Error bounds on the dipole moment μ_z of NCO

NCO is linear, in the order N–C–O along z. It has N–C = 1.23 Å and C–O = 1.18 Å. Ĥ is the Coulomb Hamiltonian of 9 electrons (12 more are frozen) in 9 orbitals: 1π⁴ 7σ² 2π³ of Hartree–Fock (ROHF) in cc-pVDZ, and the 4 virtual combinations closest to the STO-3G space. Its rounded integrals define a finite-basis problem, not the continuum one. Energies are in mEh, with totals counted from E(ROHF) = −167.133 Eh. The spin-averaged Fock levels are 1π −679/−641, 7σ −627 (87% on N), 2π −469/−265, 3π 272/294, 8σ 501 (54% on C) and 9σ 1244 (51% on C). Percentages are uncertified weights of orbitals on atoms and, below, of vectors in excitations i → a of the ROHF determinant (only the largest are listed).

ψ is the lowest of 2212 ²B₂ states (in C₂v), and A is the dipole moment μ_z, Σqz over all charges q, about the centre of nuclear charge (in D). Operators are projected on these states. Enclose ⟨A⟩ in ψ from the means E, a and standard deviations σ, Δ of Ĥ, A in trial states φ: configuration interaction truncated by excitation rank. A sharp floor under the second level may be used. Bounds are rounded outwards. Widths are taken from the printed bounds; other table entries, intermediate steps and diagnostics use unrounded values.

As an exception, ratios quoted in the text come from the printed numbers. Bounds on sin θ are rounded up, and the worst-case cos θ down.

The one-electron matrix of A has the rounded eigenvalues −5.38, −5.37, −2.8, 0.17, 0.24, 2.68, 5.98 (×2), 7.33, and the frozen electrons add −9.06. Filling the unrounded ones from either end with 5 up spins and 4 down spins gives A₋ = −35.6 ≤ A ≤ A₊ = 35.2. Shell by shell, ROHF gives −9.064 (frozen electrons) − 4×2.942 (1π) + 2×6.380 (7σ) + 3×2.793 (2π) ≈ 0.31. The determinant's Δ² = 2×3.33² (2π → 3π) + 3.04² (2π → 3π) + 2×1.96² (7σ → 8σ) + 2.44² (1π → 2π) + 2×1.57² (1π → 3π) + 2×0.613² (7σ → 9σ) + … ≈ 7.15², and its σ² = 376² is 32% 1π² → 3π², 21% 2π² → 3π² and 12% 7σ 2π → 3π 8σ. The second ²B₂ level (67% 1π → 2π), rounded down, is β = 75. A verified Cholesky factorization of Ĥ − β plus a rank-one term proves that only ψ lies below it (this step needs the whole matrix, and is not timed below).

Write ψ = φ cos θ + χ sin θ, with χ ⊥ φ. Any admixture of levels above β adds to the spread of φ's energy, so (Temple, Eckart) tan θ ≤ σ/(β − E), which for CISD is 146.0/(75 + 92.9): at worst, sin θ = 0.6562 and cos θ = 0.7545. If B ⪰ 0 has mean b in φ, Cauchy–Schwarz gives ⟨B⟩ ≥ ⟨ψ|B|φ⟩²/b ≥ (b cos θ − Δ sin θ)²/b for a positive bracket (Weinhold). Here a = 0.68 and Δ = 6.132. For B = A + 35.6 the bracket is 36.28×0.7545 − 6.132×0.6562 = 23.35, so ⟨A⟩ ≥ −35.6 + 23.35²/36.28 ≈ −20.6. For B = 35.2 − A the bracket is 34.52×0.7545 − 6.132×0.6562 = 22.02, so ⟨A⟩ ≤ 35.2 − 22.02²/34.52 ≈ 21.2.

The same steps for each trial state, with the milliseconds taken to find it, give:
φ | dimension | ms | E | σ | a | Δ | sin θ ≤ | lower | upper
ROHF | 1 | <0.1 | 0.0 | 376 | 0.31 | 7.15 | 0.981 | A₋ | A₊
CIS | 13 | 0.2 | −8.3 | 370 | 0.59 | 7.01 | 0.976 | A₋ | A₊
CISD | 118 | 0.8 | −92.9 | 146 | 0.68 | 6.13 | 0.657 | −20.6 | 21.2
CISDT | 538 | 15 | −100.1 | 81.1 | 0.73 | 5.82 | 0.421 | −10.0 | 11.1
CISDTQ | 1294 | 190 | −102.4 | 21.0 | 0.73 | 5.78 | 0.118 | −1.2 | 2.6
CISDTQ5 | 1924 | 580 | −102.5 | 6.52 | 0.73 | 5.77 | 0.0368 | 0.25 | 1.20
CISDTQ56 | 2171 | 740 | −102.5 | 0.584 | 0.729 | 5.77 | 0.00330 | 0.690 | 0.768

The ROHF value, 0.3067, is first excluded by CISDTQ56, and that proves that correlation in this space raises ⟨A⟩ by 0.383 to 0.462 D. ⟨A⟩ is positive, as CISDTQ5 is the first to prove, so that the N end is the negative one. The width at CISDTQ56 is 18% of 0.422, the distance from ROHF's 0.307 to the uncertified true 0.729.

Diagonalization (uncertified) gives E₀ = −102.48 and ⟨A⟩ = 0.7289, and locates the slack. For some of the trial states, the table compares the bound on sin θ that an exact E₀ would allow with the true value, and then shows what the error χ is made of and how much it changes ⟨A⟩:
φ | E − E₀ | Eckart's √((E − E₀)/(β − E₀)) | true sin θ | χ | cosine of χ and (A − a)φ | linear term, sin 2θ ⟨χ, Aφ⟩ | ⟨A⟩ − a
CISD | 9.6 | 0.24 | 0.081 | 63% triples | 0.048 | 0.047 | 0.047
CISDT | 2.4 | 0.12 | 0.032 | 87% quadruples | 0.014 | 0.0054 | 0.0031
CISDTQ | 0.12 | 0.027 | 0.0061 | 88% 5-fold excitations | 0.0013 | 9.0×10⁻⁵ | −3.9×10⁻⁵
CISDTQ5 | 0.0097 | 0.0074 | 0.0015 | 97% 6-fold excitations | 0.00048 | 8.5×10⁻⁶ | −9.8×10⁻⁶
CISDTQ56 | 5.4×10⁻⁵ | 0.00056 | 9.5×10⁻⁵ | 95% 7-fold excitations | 0.00042 | 4.6×10⁻⁷ | 4.3×10⁻⁷

At CISDT, the bound on sin θ is 13 times the truth: it allows for an error only 177 above E₀, while the root-mean-square excitation is 2520. For CISDT, (A − a)φ is 87% singles and χ mainly quadruples, and taking the two as parallel overstates the linear term 71-fold.

With CISDTQ56's sin θ ≤ 0.00330, other observables are bounded too:
observable | range | ROHF | a | Δ | lower | upper
quadrupole moment Θ_zz, ½Σq(3z² − r²) over all charges q, about the centre of nuclear charge (in ea₀²) | [−18.1, 25.4] | −4.34 | −3.445 | 5.64 | −3.482 | −3.407
spatial extent, Σr² over the 9 active electrons, about the centre of nuclear charge (in a₀²) | [30.3, 72.6] | 62.685 | 61.897 | 4.76 | 61.864 | 61.929

Varying C–O, with new orbitals, CISDTQ56 gives:
C–O | β − E | σ | sin θ ≤ | range | a | Δ | lower | upper
1.00 Å | 293 | 0.369 | 0.00127 | [−34.3, 32.5] | 1.705 | 5.50 | 1.691 | 1.720
1.18 Å | 177 | 0.584 | 0.00330 | [−35.6, 35.2] | 0.729 | 5.77 | 0.690 | 0.768
1.40 Å | 116 | 0.876 | 0.00758 | [−32.9, 39.6] | 0.65 | 6.18 | 0.55 | 0.75
1.60 Å | 106 | 0.919 | 0.00868 | [−29.4, 45.8] | 1.04 | 6.40 | 0.92 | 1.16
1.90 Å | 101 | 0.764 | 0.00757 | [−32, 54.9] | 1.59 | 6.11 | 1.49 | 1.69